A two-dimensional donor in a disc with a magnetic field and a flux line: hypervirial bounds

In effective atomic units, H = ½(−i∇ + A)² − 2/r acts in the 2D continuum region r < 2, with ψ = 0 at r = 2. The vector potential A_φ = ½r + 0.5/r describes a uniform field B = 1 and a line of 0.5 flux quanta at the centre. States go as e^(imφ). The wave function is regular at r = 0. Use moments of the density to locate E, the lowest level with m = −2, and its force on the wall at r = R = 2, meaning −∂E/∂R at fixed potential. Levels are counted within that sector.

Bounds, including intermediate ones, are rounded outwards (lower ones down, upper ones up). Gaps come from the printed numbers.

Here ½(m/r + A_φ)² = 1.125/r² − 0.75 + 0.125r², so the kinetic energy has angular momentum 3/2. With r = 2x and e = 8E, u = √r × (radial function) obeys −u″ + Qu = eu, where Q = 2/x² − 8/x − 6 + 4x². Let ∫u² dx = 1 and w = u′(1)². For g(0) = 0, the commutator with g∂ + ∂g gives ⟨Dg⟩ = g(1)w, where Dg = ½g‴ + 2(e − Q)g′ − Q′g. So
  g = x: w = 2e + 8⟨1/x⟩ + 12 − 16⟨x²⟩
  g = x²: w = 4e⟨x⟩ − 4⟨1/x⟩ + 24 + 24⟨x⟩ − 24⟨x³⟩
  g = x³: w = 6e⟨x²⟩ − 5 + 40⟨x⟩ + 36⟨x²⟩ − 32⟨x⁴⟩
  g = x⁴: w = 8e⟨x³⟩ + 56⟨x²⟩ + 48⟨x³⟩ − 40⟨x⁵⟩
  g = x⁵: w = 10e⟨x⁴⟩ + 14⟨x²⟩ + 72⟨x³⟩ + 60⟨x⁴⟩ − 48⟨x⁶⟩
  g = x⁶: w = 12e⟨x⁵⟩ + 40⟨x³⟩ + 88⟨x⁴⟩ + 72⟨x⁵⟩ − 56⟨x⁷⟩
  g = x⁷: w = 14e⟨x⁶⟩ + 81⟨x⁴⟩ + 104⟨x⁵⟩ + 84⟨x⁶⟩ − 64⟨x⁸⟩
If Dg > 0 inside and g(1) ≤ 0, the two sides have opposite signs, so no level has that e. Dg is linear in e, so checking two energies excludes all between. The windows below are placed knowing the levels, from local-energy bounds.

The terms −0.75 + 0.125r² are at least −0.75. Removing the wall at r = 2 lowers every level, to the Coulomb level n = 3/2 + 1/2 = 2, so E ≥ −2²/(2·2²) − 0.75 = −1.250. The search therefore starts at e = −10.

g = x − 3x² + 2x³ has g(1) = 0 and
  x·Dg = e(2x − 12x² + 12x³) + 20 − 70x + 8x² + 56x³ + 72x⁴ − 64x⁵.
At e = −10 that is 20 − 90x + 128x² − 64x³ + 72x⁴ − 64x⁵, which stays above 1.3 on 0 < x < 1, coming closest near x = 0.45.
At e = −8 that is 20 − 86x + 104x² − 40x³ + 72x⁴ − 64x⁵, which stays above 0.44 on 0 < x < 1, coming closest near x = 0.47.
This excludes −10 ≤ e ≤ −8.

g = x + x² − 18x³ + 35x⁴ − 26x⁵ + 7x⁶ has g(1) = 0 and
  x·Dg = e(2x + 4x² − 108x³ + 280x⁴ − 260x⁵ + 84x⁶) + 4 + 126x − 696x² + 932x³ + 64x⁴ − 368x⁵ − 896x⁶ + 1248x⁷ − 392x⁸.
At e = −8 that is 4 + 110x − 728x² + 1796x³ − 2176x⁴ + 1712x⁵ − 1568x⁶ + 1248x⁷ − 392x⁸, which stays above 0.099 on 0 < x < 1, coming closest near x = 0.84.
At e = −5 that is 4 + 116x − 716x² + 1472x³ − 1336x⁴ + 932x⁵ − 1316x⁶ + 1248x⁷ − 392x⁸, which stays above 0.04 on 0 < x < 1, coming closest near x = 0.57.
This excludes −8 ≤ e ≤ −5.

g = x + x² − 96x³ + 410x⁴ − 670x⁵ + 482x⁶ − 128x⁷ has g(1) = 0 and
  x·Dg = e(2x + 4x² − 576x³ + 3280x⁴ − 6700x⁵ + 5784x⁶ − 1792x⁷) + 4 + 516x − 3816x² + 10108x³ − 9304x⁴ − 5080x⁵ + 4992x⁶ + 21408x⁷ − 26992x⁸ + 8192x⁹.
At e = 11 that is 4 + 538x − 3772x² + 3772x³ + 26776x⁴ − 78780x⁵ + 68616x⁶ + 1696x⁷ − 26992x⁸ + 8192x⁹, which stays above 1.1 on 0 < x < 1, coming closest near x = 0.69.
At e = 14 that is 4 + 544x − 3760x² + 2044x³ + 36616x⁴ − 98880x⁵ + 85968x⁶ − 3680x⁷ − 26992x⁸ + 8192x⁹, which stays above 0.46 on 0 < x < 1, coming closest near x = 0.31.
This excludes 11 ≤ e ≤ 14.

Local-energy bounds show that the lowest level is the only one between e = −5 and 11, with the next Δ ≈ 35.9 higher. For each degree of g, linear programs extend chains of excluded windows inwards from those two values until the steps become small, each aimed part of the way to the known level and checked exactly. On what is left, any g with g(1) = 1 puts w between the extremes of Dg.
degree | new windows | e ≥ | e ≤ | gap/Δ | w ≥ | w ≤ | seconds
4 | 0 | −5 | 11 | 0.45 | 13 | 47 | 0.06
6 | 3 | −4 | 11 | 0.42 | 16 | 47 | 0.1
8 | 14 | −0.34 | 0.22 | 0.016 | 23.0 | 24.2 | 0.4
10 | 18 | −0.128 | −0.116 | 3.3e-4 | 23.457 | 23.480 | 0.6
12 | 13 | −0.1253 | −0.1215 | 1.1e-4 | 23.4617 | 23.4691 | 0.6
14 | 6 | −0.1248 | −0.1226 | 6.1e-5 | 23.4626 | 23.4669 | 0.5
The best of these give −0.01560 ≤ E ≤ −0.01532, and the force w/(2R³) = w/16 lies between 1.46641 and 1.46669.

The eigenfunction has e ≈ −0.12, ⟨1/x⟩ ≈ 2.098, ⟨x⟩ ≈ 0.5385 and ⟨x²⟩ ≈ 0.3172 (uncertified), so the first relation reads w ≈ −0.24 + 16.78 + 12.00 − 5.08 ≈ 23.5.